A few dressed operators in place of all of T1 and T2: the out-of-plane π and unpaired electrons of the radical C#CC=[C]CN with its C3–C4 bond stretched to 1.80 Å

The radical C₅H₆N (SMILES C#CC=[C]CN, with its heavy atoms numbered from the left), with its C3–C4 bond stretched from 1.31 to 1.80 Å. Bond lengths in Å: C1–C2 1.20. We keep 5 electrons in 5 localized ROHF/6-31G orbitals of the doublet, and freeze the other 38. Filled in the mean field: 1 = π(C1–C2), 2 = π(C3–C4). Half filled: 3 = sp(C4). Empty: 4 = π*(C3–C4), 5 = π*(C1–C2).

H = Σ h_pq E_pq + ½ Σ (pq|rs)(E_pq E_rs − δ_qr E_ps), where E_pq = a_p†a_q + b_p†b_q, and a and b annihilate up and down electrons. Our bounds are for this finite model, defined by these rounded integrals, with h_pq = h_qp, (pq|rs) = (qp|rs) = (rs|pq) and all others zero. Repulsion integrals under 2 were replaced by their mean field. All energies are in millihartree.
h11 = −1447, h22 = −1480, h33 = −1407, h44 = −1314, h55 = −1087, h12 = −81, h14 = −32, h15 = 108, h24 = −15, h25 = 1, h45 = 23
(11|11) = 462, (11|22) = 222, (11|33) = 159, (11|44) = 200, (11|55) = 467, (22|22) = 397, (22|33) = 327, (22|44) = 389, (22|55) = 251, (33|33) = 574, (33|44) = 429, (33|55) = 165, (44|44) = 455, (44|55) = 219, (55|55) = 502
(12|12) = 12, (14|14) = 18, (15|15) = 129, (23|23) = 12, (24|24) = 128, (25|25) = 25, (34|34) = 26, (45|45) = 16
(11|12) = 23, (11|14) = −48, (11|15) = 5, (11|24) = 38, (11|25) = −49, (11|45) = −15, (22|12) = 6, (22|14) = 28, (22|15) = −48, (22|24) = 39, (22|25) = 41, (22|45) = 35, (33|12) = −25, (33|14) = 50, (33|15) = −25, (33|24) = −112, (33|25) = 30, (33|45) = 3, (44|12) = −12, (44|14) = 44, (44|15) = −33, (44|24) = −43, (44|25) = 41, (44|45) = 21, (55|12) = 30, (55|14) = −45, (55|15) = −19, (55|24) = 56, (55|25) = −48, (55|45) = −6
(12|14) = −4, (12|15) = −26, (12|24) = 24, (12|25) = −6, (12|45) = 6, (13|23) = −3, (13|34) = 5, (14|15) = −17, (14|24) = −19, (14|25) = 13, (14|45) = 6, (15|24) = −11, (15|25) = 4, (15|45) = −26, (23|34) = −15, (24|25) = 10, (24|45) = 27, (25|45) = 12

Can we bound the energy E of the lowest doublet to within 0.5 with a few well-chosen sums of cubic operators? The variational 2-RDM (two-electron reduced density matrix) lower bound, or bootstrap, is a semidefinite program. Its unknowns are the one- and two-body moments (expectation values), and it minimizes ⟨H⟩ under conditions that the true state meets. The moments that it finds, the minimizer, need not be those of any state. They can be taken real, and averaged over spin rotations and the changes of orbitals' signs that leave H unchanged. For an open shell, averaging over rotations makes the program smaller but the bound weaker. We start with the sum rules ⟨N⟩ = 5, ⟨E_pq N⟩ = 5⟨E_pq⟩ and ⟨S²⟩ = ¾, and with ⟨O†O⟩ ≥ 0 for every O that removes two electrons (the P condition), adds two (Q) or moves one (G). The three-index conditions T1 and T2 are large, so we impose them only on a few chosen operators, such as eigenvectors of their matrices at the current minimizer. Each can give a separate inequality, or a row of a small matrix, which covers their combinations too. At each step we try further conditions, shortlist them by their results, and from that list keep the cheapest that meets the target, or else the cheapest that gains at least half as much as the best.

For orbital 1, say, α1 = a1†a1, β1 = b1†b1, α1′ = 1 − α1, n1 = E11, m1 = 2 − n1, q1 = n1 − 1, S1 is its spin, and z1, s1 and d1 project on zero, single and double occupation. A configuration lists the number of electrons in each orbital. The upper bound comes from a trial state, here the lowest doublet eigenvector, at −4649.17. Its main configurations, with their weights rounded down, are 22100 82.5%, 20120 7.3%, 21110 4.3%, 02102 1.9%, 11120 1.1%, 11111 0.82%. Numbers are computed in floating point unless they are called proved. Proved bounds are rounded outwards. Unproved energies and gains can be off by 1 in their last digit, as we round them so that they add up. Working uses the printed numbers, an expectation value given without working uses the unrounded moments, and a 0 may be a small number rounded.

Step 1. P, Q and G give −4656.46, which leaves a gap of 7.29. We show a few of the moments, rounded, in units of 10⁻⁴. We mostly pick ones that differ a lot from the trial state's, or that a test below depends on.
moment | meaning | trial state | minimizer
q3 | excess electrons in sp(C4) | 0 | 37
m2q3 | holes in π(C3–C4) times excess electrons in sp(C4) | 0 | −258
q3n4 | excess electrons in sp(C4) times electrons in π*(C3–C4) | 0 | −287
S2·S3 | spin correlation of π(C3–C4) and sp(C4) | −329 | −172
S3·S5 | spin correlation of sp(C4) and π*(C1–C2) | −20 | 103
E42² | a pair from π(C3–C4) to π*(C3–C4) | −5069 | −5520
E51² | a pair from π(C1–C2) to π*(C1–C2) | −2943 | −3162
Against the trial state, the minimizer changes the terms of H that move no electrons by +4.4. Among the others, it saves most on moving a pair from π(C3–C4) to π*(C3–C4) (−5.8), then a pair from π(C1–C2) to π*(C1–C2) (−2.8).

Erdahl's T1 condition is ⟨O†O + OO†⟩ ≥ 0 for any sum O of products of three annihilators. The three-body terms cancel. T2 is like T1, but for products of a creator followed by two annihilators.
We count one eigenvector for each spin multiplet, and mark the quartets with a star. T1's lowest eigenvalues are −285, −148, −142, −122, −107*, −68, −47. T2's lowest eigenvalues are −407, −282, −278, −179, −167, −156*, −142*. The lowest eigenvector of T2 begins 0.54 a4†b4a3 − 0.46 a2†a3b2 − 0.27 a4†a4b3 + 0.27 b4†b4b3 + 0.26 a2†b3a2. These terms carry 72% of its weight, and on their own give ⟨O†O + OO†⟩ = 755, so the small terms are what makes it negative.

To find the numbered tests, we scan thousands of simple three-index inequalities at the minimizer, and pick a few that it breaks, favouring short ones with a large estimated gain.

(1) This tests a diagonal element of T1 on sp(C4) and π*(C3–C4), with u = a3b3a4, writing (u,v) for ⟨u†v + vu†⟩.
(u,u) = ⟨α3β3α4 + α3′β3′α4′⟩ = ⟨½ − ½ q3 − ½ s3 + ½ q3n4⟩ = 5000 − ½(37) − ½(9962) + ½(−287) = −143, which is impossible. The trial state gives 0.

T2′ extends T2 by letting each of its two squares add its own single annihilators, on any of the same orbitals, to O. Three sets in braces give the orbitals for each of O's three factors. Eigenvectors halfway to the trial state are taken at the mean of its moments and the minimizer's.
A condition's cost is its number of Lagrange multipliers: one for an equation or inequality, and r(r + 1)/2 for each spin block with r rows, which makes 1000 for P, Q and G. Its gain is the rise in the bound when we add it and solve again.
To search for good orbitals for a type of condition, we estimate the gains of many choices, solve with up to three of the most promising, and list the best. Other candidates may just take the orbitals of a numbered test. In all we solve with 12 conditions, and list 11.
condition | cost | gain
lowest T2 eigenvector | 1 | 1.57
T1 on {3}{3}{4} | 1 | 0.72
5 lowest T1 eigenvectors as separate inequalities | 5 | 2.71
5 lowest T2 eigenvectors as separate inequalities | 5 | 2.50
5 lowest T1 eigenvectors as one matrix | 11 | 2.85
5 lowest T1 eigenvectors halfway to the trial state as one matrix | 11 | 3.24
5 lowest T2 eigenvectors as one matrix | 15 | 2.65
5 lowest T2 eigenvectors halfway to the trial state as one matrix | 15 | 3.50
10 lowest T1 eigenvectors as one matrix | 46 | 3.96
T1 on {1,4}{2,3}{3,4} | 88 | 2.02
T2′ on the commutators [H, a_p] | 120 | 0.00
We keep the 5 lowest T1 eigenvectors as separate inequalities, and the gap falls to 4.58.

Step 2.
moment | meaning | trial state | minimizer
S1·S3 | spin correlation of π(C1–C2) and sp(C4) | −72 | 76
S3·S4 | spin correlation of sp(C4) and π*(C3–C4) | −4 | 168
E42 | an electron from π(C3–C4) to π*(C3–C4) | −819 | −767
E42² | a pair from π(C3–C4) to π*(C3–C4) | −5069 | −5279
E32E43 | electrons from π(C3–C4) to sp(C4) and from sp(C4) to π*(C3–C4) | 3269 | 3622

T1's lowest eigenvalues are −273, −142, −74, −48, −47*, −46, −37. T2's lowest eigenvalues are −414, −280, −176, −152, −150*, −130, −130. The lowest eigenvector of T2 begins 0.72 a4†b4a3 − 0.37 a4†a4b3 + 0.35 b4†b4b3 + 0.18 a5†b5a3 − 0.16 a1†a3b1. These terms carry 84% of its weight, and on their own give ⟨O†O + OO†⟩ = 10.

(2) This tests the amplitude for moving an electron from π(C3–C4) to π*(C3–C4) with the T2 operators u = E34a2, v = E32a2 and w = E34a4.
(u,u) = ⟨½ m2 + ½ n4 + ½ m2q3 − ½ m2n4 − ½ q3n4 − 2 S3·S4⟩ = 22
(v,v) = ⟨½ − ½ m2 − ½ q3 + z2 + ½ m2q3⟩ = 4716
(w,w) = ⟨½ + ½ q3 − ½ n4 + d4 − ½ q3n4⟩ = 4741
(u,v) = ⟨½ E42 − ½ E42m2 + ½ E32E43⟩ = 1226
(u,w) = ⟨−½ E42 + ½ E42n4 − ½ E42q3 − ½ E32E43⟩ = −1208
(v,w) = ⟨½ E42²⟩ = −2640
For O = 5u − v + w, (O,O) = 25(22) + 4716 + 4741 − 10(1226) + 10(−1208) − 2(−2640) = −9053, which is impossible. The trial state gives 4004.

We solve with 11 conditions, and list 10.
condition | cost | gain
lowest T2 eigenvector | 1 | 0.53
5 lowest T1 eigenvectors as separate inequalities | 5 | 1.09
5 lowest T2 eigenvectors as separate inequalities | 5 | 0.72
(2) with any coefficients | 6 | 0.39
5 lowest T1 eigenvectors as one matrix | 11 | 1.15
5 lowest T1 eigenvectors halfway to the trial state as one matrix | 11 | 1.30
5 lowest T2 eigenvectors as one matrix | 11 | 0.76
5 lowest T2 eigenvectors halfway to the trial state as one matrix | 11 | 1.25
5 lowest T1 eigenvectors in one matrix with those kept | 39 | 1.60
T1 on {3}{4,5}{1,2,4} | 81 | 0.77
We keep the 5 lowest T1 eigenvectors as separate inequalities, and the gap falls to 3.49.

Step 3.
moment | meaning | trial state | minimizer
m2q3 | holes in π(C3–C4) times excess electrons in sp(C4) | 0 | −17
S2·S3 | spin correlation of π(C3–C4) and sp(C4) | −329 | −521
S3·S4 | spin correlation of sp(C4) and π*(C3–C4) | −4 | −119
E42 | an electron from π(C3–C4) to π*(C3–C4) | −819 | −749
E23E53 | electrons from sp(C4) to π(C3–C4) and from sp(C4) to π*(C1–C2) | 0 | −34

T1's lowest eigenvalues are −135, −93, −71, −64, −44, −41, −36. T2's lowest eigenvalues are −246, −141, −117, −114, −103, −89*, −87. The lowest eigenvector of T2 begins 0.49 a2†a3b2 − 0.30 a2†a3b1 − 0.27 a2†b3a2 − 0.25 a1†a3b2 + 0.21 b2†b3b2. These terms carry 51% of its weight, and on their own give ⟨O†O + OO†⟩ = 533.

(3) This tests the amplitude for moving two electrons from sp(C4) to π(C3–C4) and π*(C1–C2) with the T2′ operators u = E23a3 and v = q3a5.
(u,u) = ⟨½ − ½ q3 − ½ s3 + ½ m2q3⟩ = 5000 − ½(8) − ½(9971) + ½(−17) = 2
(v,v) = ⟨1 − s3⟩ = 10000 − 9971 = 29
(u,v) = ⟨−E23E53⟩ = 34
For O = 2u − v, (O,O) = 4(2) + 29 − 4(34) = −99, which is impossible. The trial state gives 0.

We solve with 11 conditions, and list 10.
condition | cost | gain
lowest T2 eigenvector | 1 | 0.09
(3) with any coefficients | 3 | 0.01
5 lowest T1 eigenvectors as separate inequalities | 5 | 0.52
5 lowest T2 eigenvectors as separate inequalities | 5 | 0.56
5 lowest T1 eigenvectors as one matrix | 15 | 0.53
5 lowest T1 eigenvectors halfway to the trial state as one matrix | 15 | 0.69
5 lowest T2 eigenvectors as one matrix | 15 | 0.66
5 lowest T2 eigenvectors halfway to the trial state as one matrix | 15 | 1.09
T1 on {5}{1,2,4}{1,4,5} | 72 | 0.66
5 lowest T1 eigenvectors in one matrix with those kept | 94 | 1.34
We keep the 5 lowest T2 eigenvectors halfway to the trial state as one matrix, and the gap falls to 2.40.

Step 4.
moment | meaning | trial state | minimizer
S1·S3 | spin correlation of π(C1–C2) and sp(C4) | −72 | 37
S3·S5 | spin correlation of sp(C4) and π*(C1–C2) | −20 | 45
E42 | an electron from π(C3–C4) to π*(C3–C4) | −819 | −770
E51² | a pair from π(C1–C2) to π*(C1–C2) | −2943 | −3068
E31E23 | electrons from π(C1–C2) to sp(C4) and from sp(C4) to π(C3–C4) | −576 | −776
Against the trial state, the minimizer changes the terms of H that move no electrons by +2.35. Among the others, it saves most on moving a pair from π(C1–C2) to π*(C1–C2) (−1.62), then an electron from π(C3–C4) to π*(C3–C4) (−1.38), then a pair from π(C3–C4) to π*(C3–C4) (−1.22).

T1's lowest eigenvalues are −139, −68, −57, −44*, −42, −37, −28. T2's lowest eigenvalues are −145, −128, −125, −87, −85, −73*, −69. The lowest eigenvector of T2 begins 0.56 a4†b4a3 + 0.34 a5†b5a3 − 0.31 a1†a3b1 − 0.29 a4†a4b3 + 0.27 b4†b4b3. These terms carry 68% of its weight, and on their own give ⟨O†O + OO†⟩ = 123.

(4) This tests the amplitude for moving an electron from π(C1–C2) to π(C3–C4) with the T2 operators u = E31a5, v = E32a5 and w = E35a1.
(u,u) = ⟨½ m1 + ½ n5 + ½ m1q3 − ½ m1n5 − ½ q3n5 − 2 S1·S3⟩ = 115
(v,v) = ⟨½ m2 + ½ n5 + ½ m2q3 − ½ m2n5 − ½ q3n5 − 2 S2·S3⟩ = 1982
(w,w) = ⟨½ m1 + ½ n5 + ½ m1q3 − ½ m1n5 − ½ q3n5 − 2 S3·S5⟩ = 101
(u,v) = ⟨½ E21n5 + E31E23⟩ = −741
(u,w) = ⟨−¼ m1 − ¼ n5 − ¼ m1q3 + ¼ m1n5 + ¼ q3n5 + S1·S3 − S1·S5 + S3·S5⟩ = −26
(v,w) = ⟨−½ E31E23 + ½ E51E25⟩ = 340
For O = 5u + 2v − w, (O,O) = 25(115) + 4(1982) + 101 + 20(−741) − 10(−26) − 4(340) = −5016, which is impossible. The trial state gives 6202. Mixing in 5016/11218 ≈ 45% of the trial state would repair it, so alone it can close at most that much of the gap.

We solve with 11 conditions, and list 10.
condition | cost | gain
lowest T1 eigenvector | 1 | 0.19
(4) alone | 1 | 0.06
5 lowest T1 eigenvectors as separate inequalities | 5 | 0.30
5 lowest T2 eigenvectors as separate inequalities | 5 | 0.45
5 lowest T1 eigenvectors as one matrix | 11 | 0.41
5 lowest T2 eigenvectors as one matrix | 15 | 0.46
5 lowest T2 eigenvectors halfway to the trial state as one matrix | 15 | 0.52
5 lowest T2 eigenvectors in one matrix with those kept | 55 | 0.61
5 lowest T1 eigenvectors in one matrix with those kept | 84 | 0.86
T2 on {3}†{4,5}{1,2,4,5} | 93 | 0.27
We keep the 5 lowest T2 eigenvectors as separate inequalities, and the gap falls to 1.95.

Step 5.
moment | meaning | trial state | minimizer
d5 | π*(C1–C2) doubly occupied | 231 | 250
S1·S3 | spin correlation of π(C1–C2) and sp(C4) | −72 | −148
S3·S5 | spin correlation of sp(C4) and π*(C1–C2) | −20 | 133
E42 | an electron from π(C3–C4) to π*(C3–C4) | −819 | −794
E51² | a pair from π(C1–C2) to π*(C1–C2) | −2943 | −3024

T1's lowest eigenvalues are −129, −79, −47, −31, −24, −18, −16. T2's lowest eigenvalues are −197, −127, −103, −73, −64, −58, −53*. The lowest eigenvector of T2 begins 0.53 a2†a3b2 − 0.51 a5†b5a3 − 0.28 a2†b3a2 + 0.26 a5†a5b3 + 0.25 b2†b3b2. These terms carry 75% of its weight, and on their own give ⟨O†O + OO†⟩ = 250.

(5) This tests the spins and occupations of sp(C4) and π*(C1–C2) with the T2 operators u = b5†b3a5, v = α5a3 and w = β5a3.
(u,u) = ⟨β3α5β5′ + β3′α5′β5⟩ = ⟨½ n5 − d5 − ⅔ S3·S5⟩ = ½(625) − 250 − ⅔(133) ≈ −26.2, which is already impossible
(v,v) = ⟨α3α5 + α3′α5⟩ = ⟨½ n5⟩ = ½(625) = 312.5
(w,w) = ⟨α3β5 + α3′β5⟩ = ⟨½ n5⟩ = ½(625) = 312.5
(u,v) = ⟨−a3†b5†b3a5⟩ = ⟨⅔ S3·S5⟩ = ⅔(133) ≈ 89
(u,w) = ⟨a3†b5†b3a5⟩ = ⟨−⅔ S3·S5⟩ = −⅔(133) ≈ −89
(v,w) = ⟨α5β5⟩ = ⟨d5⟩ = 250
For O = 2u − v + w, (O,O) = 4(−26.2) + 312.5 + 312.5 − 4(89) + 4(−89) − 2(250) ≈ −692, which is impossible. The trial state gives 614.

We solve with 11 conditions, and list 10.
condition | cost | gain
T2 on {5}†{3}{5} | 4 | 0.03
5 lowest T1 eigenvectors as separate inequalities | 5 | 0.15
5 lowest T2 eigenvectors as separate inequalities | 5 | 0.15
10 lowest T2 eigenvectors as separate inequalities | 10 | 0.16
5 lowest T1 eigenvectors as one matrix | 15 | 0.19
5 lowest T2 eigenvectors as one matrix | 15 | 0.17
10 lowest T1 eigenvectors as one matrix | 46 | 0.33
T1 on {5}{1,2,3}{1,2,3} | 51 | 0.06
5 lowest T1 eigenvectors in one matrix with those kept | 94 | 0.59
5 lowest T2 eigenvectors in one matrix with those kept | 120 | 0.37
We keep the 10 lowest T1 eigenvectors as one matrix, and the gap falls to 1.62.

Step 6.
moment | meaning | trial state | minimizer
q3 | excess electrons in sp(C4) | 0 | 2
S1·S3 | spin correlation of π(C1–C2) and sp(C4) | −72 | 14
S3·S4 | spin correlation of sp(C4) and π*(C3–C4) | −4 | 52
E42² | a pair from π(C3–C4) to π*(C3–C4) | −5069 | −5239
E23E53 | electrons from sp(C4) to π(C3–C4) and from sp(C4) to π*(C1–C2) | 0 | 23

T1's lowest eigenvalues are −63, −26, −21, −16, −12, −6.9*, −6.8. T2's lowest eigenvalues are −109, −62, −50, −39, −34*, −33, −27. The lowest eigenvector of T2 begins 0.55 a4†b4a3 − 0.39 a2†a3b2 − 0.37 a1†a3b1 − 0.28 a4†a4b3 + 0.27 b4†b4b3. These terms carry 74% of its weight, and on their own give ⟨O†O + OO†⟩ = 90.

(6) This tests the amplitude for moving two electrons from sp(C4) to π(C3–C4) and π*(C1–C2) with the T2′ operators u = E23a3 and v = q3a5.
(u,u) = ⟨½ − ½ q3 − ½ s3 + ½ m2q3⟩ = 5000 − ½(2) − ½(9994) + ½(2) = 3
(v,v) = ⟨1 − s3⟩ = 10000 − 9994 = 6
(u,v) = ⟨−E23E53⟩ = −23
For O = u + v, (O,O) = 3 + 6 + 2(−23) = −37, which is impossible. The trial state gives 0.

We solve with 12 conditions, and list 10.
condition | cost | gain
lowest T2 eigenvector | 1 | 0.09
(6) alone | 1 | 0.01
5 lowest T1 eigenvectors as separate inequalities | 5 | 0.13
5 lowest T2 eigenvectors as separate inequalities | 5 | 0.10
5 lowest T2 eigenvectors as one matrix | 11 | 0.11
5 lowest T1 eigenvectors as one matrix | 15 | 0.16
5 lowest T1 eigenvectors halfway to the trial state as one matrix | 15 | 0.24
T1 on {4}{3,4}{1,2,3} | 39 | 0.02
5 lowest T2 eigenvectors in one matrix with those kept | 106 | 0.28
5 lowest T1 eigenvectors in one matrix with those kept | 259 | 0.71
We keep the 5 lowest T1 eigenvectors in one matrix with those kept, and the gap falls to 0.91.

We stop here, at our limit of six steps.

These six additions cost 335, and fall short of the target. Leaving out each addition in turn would lose 0.00, 0.00, 0.47, 0.09, 0.00 and 0.71. For comparison, P, Q and G would leave 0.71 with all of T1 at a cost of 875, or 0.07 with all of T2′ at a cost of 10455.

For the member of the multiplet with Sz = S, which S₊ annihilates, instead of the average over rotations, P, Q and G alone would cost 2795 and leave an energy gap of 2.54.

For the conditions that we kept, the Lagrange multipliers write H as a constant plus terms with nonnegative expectation values (a sum-of-squares certificate, too long to print). Rounding them and the trial state, checking in exact arithmetic and rounding the result outwards proves −4650.09 ≤ E ≤ −4649.17.
Evaluating the certificate in the trial state shows where the remaining gap is, rounded so as to add up: 0.04 in P, 0.04 in Q, 0.23 in G, 0.23 in step 3's addition, 0.10 in step 4's addition and 0.27 in step 6's addition. The other conditions have under 0.01 each.